Relaxation rate of a birth–death process with saturable gain

A count n = 0, 1, 2, … rises by one at rate b(n) = 16(n + 1)/(n + 3) (saturable gain) and falls by one at rate d(n) = 4n + 8n²/(n² + 16) (decay + sigmoidal predation). Bound the generator's gap Δ, with no cut-off on n.

Bounds are rounded outwards (lower ones down, upper ones up), and the constant B in Hardy's inequality is rounded up. Percentages come from the printed bounds.

For any observable f, the differences f(n+1) − f(n) decay under a tridiagonal matrix whose row n is −d(n), a(n) = b(n) + d(n+1), −b(n+1). Constants drop out, so its lowest level is Δ. A positive trial vector with successive ratios v(n) gives Chen's Barta-type bound Δ ≥ inf κ(n), κ = a(n) − d(n)/v(n−1) − b(n+1)v(n).
With v = 1, κ = (4n⁶ + 36n⁵ + 204n⁴ + 1340n³ + 4432n² + 12096n + 5888)/[(n + 4)(n + 3)(n² + 16)(n² + 2n + 17)], and runs 92/51, 60/17, 316/75, 4.36, 4.31, 4.22, …. Its least value is at n = 0, so Δ ≥ 92/51.

From π(n+1)/π(n) = b(n)/d(n+1), the equilibrium π runs 0.226, 0.270, 0.225, 0.145, 0.077, 0.036, 0.014, 0.0053, …, with median 2. Hardy's inequality gives Δ ≥ 1/(4B), where B is the largest product of a tail's probability and the resistance Σ1/(πb) between it and the median. From the unrounded π, the largest on each side are 0.2259 × 1.294 for n ≤ 0 and 0.1350 × 1.111 for n ≥ 4. So Δ ≥ 1/(4 × 0.293) ≥ 0.853.

To force κ ≥ x, take p(n) = b(n+1)v(n) from the pivots p(n) = a(n) − x − b(n)d(n)/p(n−1). Long values of b, d and a are shown to five digits, but used unrounded:
n | b | d | a | p at x = 3.58, rounded down | at 3.59, up
0 | 16/3 | 0 | 500/51 | 6.223 | 6.214
1 | 8 | 76/17 | 17.6 | 8.272 | 8.255
2 | 9.6 | 9.6 | 24.48 | 9.758 | 9.726
3 | 32/3 | 14.88 | 92/3 | 10.82 | 10.76
4 | 80/7 | 20 | 36.307 | 11.6 | 11.48
5 | 12 | 1020/41 | 540/13 | 12.22 | 11.95
6 | 112/9 | 384/13 | 46.475 | 12.81 | 12.13
7 | 12.8 | 2212/65 | 51.2 | – | 11.7
8 | 144/11 | 38.4 | 55.771 | – | 9.217
9 | 40/3 | 4140/97 | 5240/87 | – | −5.101
As p(6) ≥ b(7), continue with v = 1. Then κ(7 + j) − 3.58 ≥ (21j⁶ + 1071j⁵ + 21689j⁴ + 242189j³ + 1688550j² + 7250800j + 14252000)/[50(j + 11)(j + 10)(j² + 14j + 65)(j² + 16j + 80)] ≥ 0, so Δ ≥ 3.58. The pivot −5.101 shows that a finite block has a level at or below 3.59, so Δ ≤ 3.59.

The same two tests, with x optimized:
pivots kept | tail v | Δ ≥ | Δ ≤ | width over the best upper bound | seconds
2 | 1 | 2.85 | 6.57 | 104% | 0.4
4 | 1 | 3.489 | 4.41 | 26% | 0.3
6 | 1 | 3.574 | 3.78 | 5.7% | 0.3
8 | 1 | 3.58331 | 3.617 | 0.94% | 0.3
10 | 1 | 3.58414 | 3.5880 | 0.11% | 0.3
12 | 1 | 3.58420 | 3.58452 | 0.0089% | 0.4
14 | 1 | 3.58420 | 3.58423 | <0.001% | 0.3

So 3.58420 ≤ Δ ≤ 3.58423, a width of under 0.001% of the upper bound. Hardy reaches 24% of that bound, and v = 1 reaches 50%. The test function n has ⟨b⟩/Var n ≈ 8.65/2.37, about 1.02 times that bound (uncertified).